Rydberg blockade on a king's graph with vacancies (17 atoms), at detuning Δ = 0

17 atoms sit on a square grid of spacing 1 (dots are empty):
  .  .  1  2  3
  4  .  5  6  7
  8  9 10 11 12
 13 14  . 15 16
 17  .  .  .  .
A radius of 1.6 blockades 39 pairs. No such pair may be doubly excited. In units of half the Rabi frequency, H = −Σ σˣᵢ − Δk on the allowed configurations, where k counts excited atoms and Δ = 0. Bound the lowest energy E₀.

Bounds, including those on Hψ/ψ, ⟨k⟩ and the cliques' levels, are rounded outwards (lower ones down, upper ones up). Widths come from the printed bounds.

Keeping the blockade only inside the cliques {1}, {2,3,6,7}, {4,8}, {5,9,10}, {11,12,15,16}, {13,14,17} enlarges the space, which can only lower the energy. Each clique is then a superatom whose drive grows as √size, with lowest level −√4 = −2, −√3 > −1.733, −√2 > −1.415 and −√1 = −1, so E₀ ≥ −2×2 − 2×1.733 − 1.415 − 1 = −9.881.

Off-diagonal elements are ≤ 0, so E₀ ≥ min Hψ/ψ for any ψ > 0 (Barta). The N(k) configurations with k excitations leave at most F(k) atoms free to be excited. Take ψ = 0.59ᵏ. Then Hψ/ψ (last column) is lowest for an excited set that leaves the most free:
k | N | such a set | its free atoms | F | −k/0.59 − 0.59F ≥
0 | 1 | {} | {1…17} | 17 | −10.03
1 | 17 | {4} | {1,2,3,5,6,7,10…17} | 14 | −9.96
2 | 97 | {1,3} | {4,8…17} | 11 | −9.88
3 | 229 | {1,3,4} | {10…17} | 8 | −9.81
4 | 228 | {1,3,4,13} | {10,11,12,15,16} | 5 | −9.73
5 | 89 | {1,3,4,10,12} | {13,17} | 2 | −9.66
6 | 9 | {1,3,4,10,12,13} | {} | 0 | −10.17
So this ψ gives E₀ ≥ −10.17. From above, ψ = 0.55ᵏ weights the rows by N×0.3025ᵏ ≈ 1, 5.14, 8.88, 6.34, 1.91, 0.225, 0.00690. The unrounded weights give ⟨k⟩ ≥ 2.158, so E₀ ≤ −(2/0.55)⟨k⟩ ≤ −7.84.

Now let ψ be any function of k. Barta gives E₀ ≥ −9.82 if every ratio r(k) = ψ(k+1)/ψ(k) has F(k)r(k) ≤ 9.82 − k/r(k−1). Rounding each down:
  r(0) = 9.82/17 → 0.57764
  r(1) = (9.82 − 1/0.57764)/14 → 0.57777
  r(2) = (9.82 − 2/0.57777)/11 → 0.57803
  r(3) = (9.82 − 3/0.57803)/8 → 0.57874
  r(4) = (9.82 − 4/0.57874)/5 → 0.58168
  r(5) = (9.82 − 5/0.58168)/2 → 0.6121
and finally 9.82 − 6/0.6121 ≈ 0.018 ≥ 0. This is a tridiagonal eigenproblem with squared off-diagonals (k+1)F(k) = 17, 28, 33, 32, 25, 12. Rayleigh's upper bound replaces F(k) by its mean (k+1)N(k+1)/N(k), giving 17, 2²×97/17 ≈ 22.8, 3²×229/97 ≈ 21.2, 4²×228/229 ≈ 15.9, 5²×89/228 ≈ 9.76, 6²×9/89 ≈ 3.64.

Barta's and Rayleigh's bounds, each optimized separately, with parameters counted after symmetry and widths relative to the 8.1774 that driving provably gains:
  ψ(k), from the two tridiagonal eigenvalues (6 parameters): [−9.8198, −7.8815], 24%
  a factor per excited atom (17 parameters): [−9.2668, −8.1483], 14%
  × a function of k (22 parameters): [−8.8929, −8.1548], 9.0%
  × a factor per free atom (34 parameters, 0.2 s): [−8.3144, −8.1758], 1.7%
  × pair factors at distance 2 in the blockade graph (71 parameters, 0.9 s): [−8.2480, −8.1765], 0.87%
  eigenvector (all 670 configurations): [−8.1775, −8.1774]

Eigenvectors also give E₀ ≥ −7.6141 at Δ = −0.25 and −8.8063 at 0.25. By concavity in Δ, the ground state's ⟨k⟩ lies between 4(8.1774 − 7.6141) = 2.2532 and 4(8.8063 − 8.1774) = 2.5156.